Which solvable potential comes closest to a Coulomb potential with an exponential well in five dimensions?

In the continuum in five dimensions, H = −½∇² + V(r) in atomic units, with V(r) = −1/r − 0.5e^(−0.25r). With n radial nodes, bound the levels (n = 0, ℓ = 0), (n = 0, ℓ = 1), (n = 1, ℓ = 0) and (n = 0, ℓ = 2) by pointwise comparison with solvable potentials. Errors, in brackets, are relative to the binding energy.

Bounds are rounded outwards (lower ones down, upper ones up). Errors and the gap come from the printed numbers.

Let U be V plus the centrifugal term. If U − W ≥ c everywhere, min–max puts each level above c plus W's level, and U − W ≤ c puts it below. Each c is proved in interval arithmetic, for rounded parameters. Only some of the forms tried are listed. On each side the last is the best, leaving aside any that barely improves on a simpler one. Errors are measured from the middle of the node count's interval.

For n = 0, ℓ = 0, U = −1/r − 0.5e^(−0.25r) + 1/r², and a validated node count gives −0.32700 < E < −0.32699.
- The Coulomb form, W = ½[s(s − 1)/r² − b/r], has the level ½[−b²/(2n + 2s)²]. With s = 2 and b = 2.94: W = 1/r² − 1.47/r and U − W ≥ −0.0806, tightest at r ≈ 2.7. Adding ½[−(2.94/4)²] ≈ −0.2701 gives E ≥ −0.351 (7.3%).
- The Pöschl–Teller form, W = ½[α²s(s − 1)/sinh²(αr) − α²b(b + 1) sech²(αr)], has the level ½[−α²(b − s − 2n)²] if b > s + 2n. With α = 0.33, s = 1.48 and b = 2.87: W = 0.03868128/sinh²(0.33r) − 0.604770705 sech²(0.33r) and U − W ≥ −0.2339, tightest at r ≈ 1.5 and 3.9. Adding ½[−(0.33·1.39)²] ≈ −0.1052 gives E ≥ −0.340 (4.0%).
- From below, the search found no gain from moving s away from 2 in the Coulomb form.
- Pöschl–Teller, with α = 0.23, s = 2 and b = 5.22: W = 0.0529/sinh²(0.23r) − 0.85878918 sech²(0.23r) and U − W ≤ 0.0003, tightest at r ≈ 3.2 and ∞. Adding ½[−(0.23·3.22)²] ≈ −0.2742 gives E ≤ −0.273 (17%).
- Kratzer, with s = 2.55 and b = 4.48: W = 1.97625/r² − 2.24/r and U − W ≤ 0.0735, tightest at r ≈ 2.2 and 9.7. Adding ½[−(4.48/5.1)²] ≈ −0.3858 gives E ≤ −0.312 (4.6%).
- The trigonometric Rosen–Morse form, W = ½[s(s − 1)α²/sin²(αr) − bα cot(αr)], has the level ½[−b²/(2n + 2s)² + α²(n + s)²] inside a wall at π/α. With α = 0.19, s = 2.17 and b = 3.02: W = 0.045827145/sin²(0.19r) − 0.2869 cot(0.19r) and U − W ≤ −0.16601, tightest at r ≈ 1.5 and 4.2. Adding ½[0.4123² − (3.02/4.34)²] ≈ −0.15711 gives E ≤ −0.3231 (1.2%).
The gap is 5.2%. This is how far the two best curves lie from U:
r | 1.1 | 2 | 3.2 | 4.8 | 6.7
probability inside r | 2% | 16% | 51% | 85% | 98%
Pöschl–Teller, below | 0.0221 | 0.0062 | 0.0031 | 0.0050 | 0.0397
trigonometric Rosen–Morse, above | 0.0083 | 0.0020 | 0.0017 | 0.0007 | 0.0167

For n = 0, ℓ = 1, U = −1/r − 0.5e^(−0.25r) + 3/r², and a validated node count gives −0.15354 < E < −0.15353.
- Pöschl–Teller, with α = 0.2, s = 2.34 and b = 4.08: W = 0.062712/sinh²(0.2r) − 0.414528 sech²(0.2r) and U − W ≥ −0.09635, tightest at r ≈ 6.6. Adding ½[−(0.2·1.74)²] ≈ −0.060552 gives E ≥ −0.1570 (2.3%).
- The oscillator form, W = ½[s(s − 1)/r² + b²r²], has the level ½[b(4n + 2s + 1)]. With s = 3 and b = 0.0954: W = 3/r² + 0.00455058r² and U − W ≤ −0.442, tightest at r ≈ 6.0. Adding ½[0.0954·7] ≈ 0.3339 gives E ≤ −0.108 (30%).
- Pöschl–Teller, with α = 0.16, s = 3 and b = 6.2: W = 0.0768/sinh²(0.16r) − 0.571392 sech²(0.16r) and U − W ≤ 0.0002, tightest at r ≈ 5.4 and ∞. Adding ½[−(0.16·3.2)²] ≈ −0.1311 gives E ≤ −0.130 (15%).
- Kratzer, with s = 3.52 and b = 4.93: W = 4.4352/r² − 2.465/r and U − W ≤ 0.09315, tightest at r ≈ 3.3 and 7.4. Adding ½[−(4.93/7.04)²] ≈ −0.24520 gives E ≤ −0.1520 (1.0%).

For n = 1, ℓ = 0, U = −1/r − 0.5e^(−0.25r) + 1/r², and a validated node count gives −0.13269 < E < −0.13268.
- Coulomb, with s = 2 and b = 3.47: W = 1/r² − 1.735/r and U − W ≥ −0.0002, tightest at r ≈ 4.0 and ∞. Adding ½[−(3.47/6)²] ≈ −0.1672 gives E ≥ −0.168 (27%).
- Pöschl–Teller, with α = 0.22, s = 1.33 and b = 4.56: W = 0.01062138/sinh²(0.22r) − 0.61355712 sech²(0.22r) and U − W ≥ −0.11, tightest at r ≈ 1.5 and 7.8. Adding ½[−(0.22·1.23)²] ≈ −0.0366 gives E ≥ −0.147 (11%).
- Pöschl–Teller, with α = 0.14, s = 2 and b = 6.76: W = 0.0196/sinh²(0.14r) − 0.51408448 sech²(0.14r) and U − W ≤ 0.0003, tightest at r ≈ 6.3 and ∞. Adding ½[−(0.14·2.76)²] ≈ −0.0747 gives E ≤ −0.074 (44%).
- Kratzer, with s = 2.53 and b = 4.43: W = 1.93545/r² − 2.215/r and U − W ≤ 0.07111, tightest at r ≈ 2.1 and 10. Adding ½[−(4.43/7.06)²] ≈ −0.19686 gives E ≤ −0.1257 (5.3%).
- Trigonometric Rosen–Morse, with α = 0.078, s = 2.36 and b = 3.87: W = 0.0097636032/sin²(0.078r) − 0.15093 cot(0.078r) and U − W ≤ 0.00404, tightest at r ≈ 1.7 and 8.2. Adding ½[0.26208² − (3.87/6.72)²] ≈ −0.13148 gives E ≤ −0.1274 (4.0%).

For n = 0, ℓ = 2, U = −1/r − 0.5e^(−0.25r) + 6/r², and a validated node count gives −0.06721 < E < −0.06720.
- Pöschl–Teller, with α = 0.15, s = 3.13 and b = 4.52: W = 0.075002625/sinh²(0.15r) − 0.280692 sech²(0.15r) and U − W ≥ −0.04687, tightest at r ≈ 4.9 and 10. Adding ½[−(0.15·1.39)²] ≈ −0.02174 gives E ≥ −0.0687 (2.2%).
- Pöschl–Teller, with α = 0.12, s = 4 and b = 6.76: W = 0.0864/sinh²(0.12r) − 0.37769472 sech²(0.12r) and U − W ≤ 0.00021, tightest at r ≈ 8.3 and ∞. Adding ½[−(0.12·2.76)²] ≈ −0.05485 gives E ≤ −0.0546 (19%).
- Kratzer, with s = 4.33 and b = 4.72: W = 7.20945/r² − 2.36/r and U − W ≤ 0.08355, tightest at r ≈ 8.6. Adding ½[−(4.72/8.66)²] ≈ −0.14853 gives E ≤ −0.0649 (3.4%).
- The Eckart form, W = ½[s(s − 1)α²/sinh²(αr) − bα coth(αr)], has the level ½[−b²/(2n + 2s)² − α²(n + s)²] if b > 2α(n + s)². With α = 0.05, s = 4.43 and b = 5.18: W = 0.018993625/sinh²(0.05r) − 0.1295 coth(0.05r) and U − W ≤ 0.1295, tightest at r ≈ 3.3, 8.9 and ∞. Adding ½[−(5.18/8.86)² − 0.2215²] ≈ −0.19544 gives E ≤ −0.0659 (1.9%).

By these comparisons, the step from (n = 0, ℓ = 1) up to (n = 1, ℓ = 0) is between 0.005 and 0.030, which proves their order.